The vorticity at which a superconducting disc nucleates in a uniform field

The linearized Ginzburg–Landau operator H = (−i∇ − A)² acts on the continuum disc r < 1, with ∂ψ/∂r = −2ψ at r = 1. The field is B = 8, so A_φ = 4r. Which angular factor e^(imφ) has the lowest level E, and what is E?

Bounds are rounded outwards (lower ones down, upper ones up). Gaps come from the printed numbers.

The enclosed flux is Φ = 4r² quanta, and sector m has the potential (m − Φ)²/r². Since 0 ≤ Φ ≤ 4, any m < 0 or m > 4 has a higher potential everywhere than the nearer of those two, and can't be lowest. Put x = r² and write the radial function as r^|m| f(x). For f > 0 obeying the boundary conditions, a sector's lowest level lies within the range of Hf/f (Barta). When its numerator and denominator are expanded in x^j(1 − x)^(n − j), with n the larger degree, Hf/f is a weighted mean of the ratios of their coefficients. Numerical solutions suggest separating the sectors at 7.4.

m = 1: Hf = −4x f″ − 8f′ − (8 − 16x)f, with f′(1) = −(3/2)f(1).
  f = 47 − 89x + 86x² − 54x³ + 24x⁴ − 7x⁵ + x⁶, f′ = −89 + 172x − 162x² + 96x³ − 35x⁴ + 6x⁵,
  Hf/f = (336 − 600x + 480x² − 112x³ − 216x⁴ + 272x⁵ − 120x⁶ + 16x⁷)/(47 − 89x + 86x² − 54x³ + 24x⁴ − 7x⁵ + x⁶).
The ratios are 336/47 ≈ 7.15, 1752/240 ≈ 7.30, 3936/539 ≈ 7.30, 5048/686 ≈ 7.36, 3896/533 ≈ 7.31, 1808/253 ≈ 7.15, 480/68 ≈ 7.06, 56/8 ≈ 7.00, all below 7.4.

m = 0: Hf = −4x f″ − 4f′ + 16x f, with f′(1) = −f(1).
  f = 35 − 67x + 69x² − 47x³ + 23x⁴ − 7x⁵ + x⁶, f′ = −67 + 138x − 141x² + 92x³ − 35x⁴ + 6x⁵,
  Hf/f = (268 − 544x + 620x² − 368x³ − 52x⁴ + 224x⁵ − 112x⁶ + 16x⁷)/(35 − 67x + 69x² − 47x³ + 23x⁴ − 7x⁵ + x⁶).
The ratios are 268/35 ≈ 7.66, 1332/178 ≈ 7.48, 2984/402 ≈ 7.42, 3952/518 ≈ 7.63, 3176/410 ≈ 7.75, 1528/200 ≈ 7.64, 420/56 ≈ 7.50, 52/7 ≈ 7.43, all above 7.4.

m = 2: Hf = −4x f″ − 12f′ − (16 − 16x)f, with f′(1) = −2f(1).
  f = 22 − 43x + 40x² − 22x³ + 7x⁴ − x⁵, f′ = −43 + 80x − 66x² + 28x³ − 5x⁴,
  Hf/f = (164 − 240x − 8x² + 320x³ − 324x⁴ + 128x⁵ − 16x⁶)/(22 − 43x + 40x² − 22x³ + 7x⁴ − x⁵).
The ratios are 164/22 ≈ 7.45, 744/89 ≈ 8.36, 1252/155 ≈ 8.08, 1168/148 ≈ 7.89, 648/81 ≈ 8.00, 192/24 ≈ 8.00, 24/3 ≈ 8.00, all above 7.4.

m = 3: Hf = −4x f″ − 16f′ − (24 − 16x)f, with f′(1) = −(5/2)f(1).
  f = 18 − 36x + 32x² − 15x³ + 3x⁴, f′ = −36 + 64x − 45x² + 12x³,
  Hf/f = (144 − 128x − 264x² + 536x³ − 312x⁴ + 48x⁵)/(18 − 36x + 32x² − 15x³ + 3x⁴).
The ratios are 144/18 ≈ 8.00, 592/54 ≈ 10.96, 664/68 ≈ 9.76, 416/45 ≈ 9.24, 176/15 ≈ 11.73, 24/2 ≈ 12.00, all above 7.4.

m = 4: Hf = −4x f″ − 20f′ − (32 − 16x)f, with f′(1) = −3f(1).
  f = 12 − 25x + 22x² − 10x³ + 2x⁴, f′ = −25 + 44x − 30x² + 8x³,
  Hf/f = (116 − 64x − 264x² + 416x³ − 224x⁴ + 32x⁵)/(12 − 25x + 22x² − 10x³ + 2x⁴).
The ratios are 116/12 ≈ 9.67, 516/35 ≈ 14.74, 640/42 ≈ 15.24, 400/26 ≈ 15.38, 140/8 ≈ 17.50, 12/1 ≈ 12.00, all above 7.4.

So the ground state has m = 1. Polynomials fitted to flatten Hf/f about the numerical energies, checked exactly, for it and for m = 0, which lies about 0.339 higher:
degree | E ≥ | E ≤ | m = 0 level ≥ | ≤ | E's gap/splitting | seconds
3 | 5.7 | 8.2 | 6.5 | 8.3 | 7.4 | 0.01
4 | 7.04 | 7.38 | 7.40 | 7.69 | 1.0 | 0.02
6 | 7.2351 | 7.2393 | 7.5744 | 7.5778 | 0.012 | 0.02
8 | 7.237228 | 7.237252 | 7.576229 | 7.576250 | 7.1e-5 | 0.03
11 | 7.2372401791 | 7.2372401830 | 7.5762399559 | 7.5762399595 | 1.2e-8 | 0.04

The candidate sectors' lowest levels are about 7.576 (m = 0), 7.237 (m = 1), 8.000 (m = 2), 10.431 (m = 3) and 14.767 (m = 4). The commutator bound H ≥ B would claim 8, which is false here: it omits a boundary term.

The lowest sector as B is scaled:
factor | m | lower | upper
0.3 | 0 | 3.0930 | 3.0931
0.55 | 0 | 4.2856 | 4.2857
0.85 | 0 | 6.3717 | 6.3718
1 | 1 | 7.2372 | 7.2373
1.1 | 1 | 7.9030 | 7.9031